Stark shift of HSrF at 8 kV/cm

Treat HSrF as a rigid rotor with principal axes a, b and c, ignoring nuclear spin. Its calculated dipole (B3LYP/def2-TZVPPD) is 2.54 D along the a axis and 5.59 D along the b axis. With no angular momentum about the field, a state is a function of the field's direction n = (x, y, z) in the frame (a, b, c). In GHz, with its rounded rotational constants, a coupling of 0.5034 per D·kV/cm and L = −i n×∇ on the unit sphere,

H = 169.4 L_x² + 6.995 L_y² + 6.717 L_z² − 10.2x − 22.5y.

Bound its lowest eigenvalue E, and how well 8 kV/cm orients the dipole. All claims are about this model, not about experiment.

Bounds, including derived ones and any figure marked "at least", are rounded outwards (lower ones down, upper ones up), and the field term's minimum is rounded down. Gaps and percentages come from the printed bounds.

The field term alone gives E ≥ −24.7041. To use the kinetic energy, take Barta's bound E ≥ min Hψ/ψ with ψ = exp(k·n). The linear part of this local energy is (13.712k_x − 10.2)x + (176.117k_y − 22.5)y, when k_z = 0, and the rest is −169.4(n×k)_x² − 6.995(n×k)_y² − 6.717(n×k)_z². Cancelling the linear part, with k ≈ (0.744, 0.128, 0), proves E ≥ −6.64. The better choice k = (0.5, 0.12, 0) has

Hψ/ψ ≈ −3.344x − 1.366y − 0.097x² + 0.806xy − 1.679y² − 4.188z².

Add 4.19(x² + y² + z² − 1), which is zero, and complete the squares:

4.093(x + 0.09846y − 0.4085)² + 2.471(y − 0.2098)² + 0.00189z² − 4.982.

Done in exact fractions, this gives E ≥ −4.99.

From above, k = (0.64, 0.126, 0) has |⟨n⟩| = coth 2|k| − 1/(2|k|) = 0.392354, with |k| = 0.652285, and energy (0.392354/0.652285)(6.856·0.64² + 88.0585·0.126² − 10.2·0.64 − 22.5·0.126). Hence E ≤ −3.101.

For a convergent ladder, keep the spherical harmonics up to J, and within the rest replace the field term by its minimum, about −24.7041. That lowers H and leaves only shell J + 1 coupled; higher shells lie above 6.717(J + 2)(J + 3) − 24.7041. At J = 0 the coupled levels solve E = −10.2²/[3(−10.99 − E)] − 22.5²/[3(151.41 − E)], the rest of shell 1 lies at 151.69, and the bound is the least of all these.

J | lower | Ritz (upper) | gap/|E| | time
0 | −14 | 0 | 448% | 6 ms
1 | −3.20 | −3.01 | 6.1% | 6 ms
2 | −3.12801 | −3.12723 | 0.025% | 7 ms
3 | −3.1279239 | −3.1279224 | 4.8×10⁻⁵% | 8 ms
4 | −3.1279237 | −3.1279236 | 3.2×10⁻⁶% | 6 ms

So the exponentials miss E by 60% from below and 0.86% from above, and the ladder passes them at J = 1 and J = 2. Second-order perturbation theory, −(10.2²/13.712 + 22.5²/176.117)/3 = −3.487, is too low by at least 0.35. Harmonic libration about the field, with quanta 18.22 and 83.68, gives half their sum less 24.7041, or 26.246, too high by at least 29. Taken alone, the dipole along a gives [−2.2623, −2.2622] and the dipole along b gives [−0.95817, −0.95816]; their sum is too low by at least 0.092.

E is concave in the field, and its slope against the relative field is −√(10.2² + 22.5²)⟨cos⟩, for the angle between dipole and field. At 7.92 and 8.08 kV/cm it is at least −3.07113 and −3.18512, against at most −3.12792 midway. So (−3.07113 + 3.12792)/0.01 ≤ √(10.2² + 22.5²)⟨cos⟩ ≤ (−3.12792 + 3.18512)/0.01, and for HSrF ⟨cos⟩ lies in [0.2298, 0.2316]. The last Ritz state has ⟨n⟩ = (0.389, 0.077, 0), uncertified, for a dipole along (0.413, 0.911, 0). The next eigenvalue of this H, 13.712 above E without a field, lies in [14.30989, 14.30990] by the last row's matrices, which is 17.4378 to 17.4379 above it.

Gaps and ratios use the printed bounds unless stated. Intermediate decimals and uncertified values are each rounded from full precision, but the libration estimate uses the printed ones. The comparisons with E use the table's best bounds, which are tighter than the worked exponentials'.